Bottom of the lowest band, from local energies, in a tetragonal lattice with space group P4₂/mmc

A particle in the infinite continuum has H = −∇² + V, where

V = −C₁ + 1.5 C₂
C₁ = cos x + cos y
C₂ = cos x cos z − cos y cos z

The coordinates are the phases bᵢ·r of the cell's reciprocal basis, so ∇² = ∂x² + ∂y² + 0.75∂z², with energies in units of ħ²b₁²/2m. Reciprocal vectors G = (h, j, l) have integer entries, and |G|² = h² + j² + 0.75l². Bound the least energy E₀, which is measured from V's mean.

Bounds are rounded outwards (lower ones down, upper ones up). Percentages come from the printed numbers.

Term by term V ≥ −(1×2 + 1.5×2) = −5, and subdividing the cell proves V ≥ v = −3.01. To improve on E₀ ≥ −3.01, write H = (∇ + ∇S)†·(∇ + ∇S) + ε, with S real and periodic. Here ε = V + ∇²S − |∇S|² is the local energy of exp(−S). The first term is nonnegative and annihilates exp(−S), so min ε ≤ E₀ ≤ max ε (Barta).

Build S from C₁ and C₂. Each symmetrized wave C below has −∇²C = tC, so its coefficient in ∇Cᵢ·∇Cⱼ is that in CᵢCⱼ times (tᵢ + tⱼ − t)/2.

wave | t | size at most
C₁ | 1 | 2
C₂ | 1.75 | 2
C₃ = cos x cos y | 2 | 1
C₄ = cos 2z | 3 | 1
C₅ = cos 2x + cos 2y | 4 | 2
C₆ = cos 2x cos z − cos 2y cos z | 4.75 | 2
C₇ = cos x cos y cos 2z | 5 | 1
C₈ = cos 2x cos 2z + cos 2y cos 2z | 7 | 2

C₁² = 1 + 2 C₃ + (1/2) C₅, so |∇C₁|² = 1 − (1/2) C₅
C₁C₂ = (1/2) C₆, so ∇C₁·∇C₂ = −(1/2) C₆
C₂² = 1/2 − C₃ + (1/2) C₄ + (1/4) C₅ − C₇ + (1/4) C₈, so |∇C₂|² = 7/8 − (3/4) C₃ + (1/8) C₄ − (1/16) C₅ + (3/4) C₇ − (7/16) C₈

For S = s₁C₁ + s₂C₂, ε has mean −s₁² − 0.875 s₂², and its terms include C₁ times −1 − s₁ and C₂ times 1.5 − 1.75 s₂.

The coefficients −1 and 6/7 would make ∇²S cancel V. Tuned for a term-by-term estimate, S = −0.29 C₁ + 0.42 C₂ gives
ε = −0.23845 − 0.71 C₁ + 0.765 C₂ + 0.1323 C₃ − 0.02205 C₄ + 0.053075 C₅ − 0.1218 C₆ − 0.1323 C₇ + 0.077175 C₈.
The waves add up to at most 3.741 in size, so E₀ ≥ −3.98, which is no better than v.

Tuned for the true minimum, S = −0.41 C₁ + 0.52 C₂ gives
ε = −0.4047 − 0.59 C₁ + 0.59 C₂ + 0.2028 C₃ − 0.0338 C₄ + 0.10095 C₅ − 0.2132 C₆ − 0.2028 C₇ + 0.1183 C₈.
Subdivision proves −1.28 ≤ ε ≤ 1.2 everywhere.

Since min ε is concave in S, it can be maximized numerically, and then proved by subdivision. The listed waves join S in order of their terms' sizes in the last ε above. The shortfall is measured from the upper end of −1.03305 ≤ E₀ ≤ −1.03304, which Ritz's method and a Schur complement give in 785 fully symmetric functions (the ground state is positive, so it has that symmetry).

waves in S | rounded coefficients of C₁, C₂ | E₀ ≥ | relative shortfall | time
C₁ and C₂ | −0.40, 0.52 | −1.28 | 24% | 0.2 s
+ C₆, C₈ | −0.54, 0.60 | −1.17 | 13% | 4.8 s
+ C₃, C₄, C₅, C₇ | −0.55, 0.64 | −1.094 | 5.9% | 0.4 s
+ 8 more from the previous row's ε | −0.63, 0.69 | −1.058 | 2.4% | 0.6 s
+ 16 more from the previous row's ε | −0.66, 0.72 | −1.0413 | 0.80% | 1.4 s

The dual of the first row minimizes the energy over densities subject only to the uncertainty relation ⟨−∇²⟩ ≥ (1/4) ⟨C₁⟩²/⟨1 − (1/2) C₅⟩ and those for other mixtures of C₁ and C₂. These means are uncertified:

mean of | relaxed density | ground state
C₁ | 0.73 | 0.80
C₂ | −0.67 | −0.50
−∇² | 0.45 | 0.52

Second-order perturbation theory gives −1²×1/1 − 1.5²×(1/2)/1.75 ≈ −1.643, which is provably too low, by about 59% of |E₀|.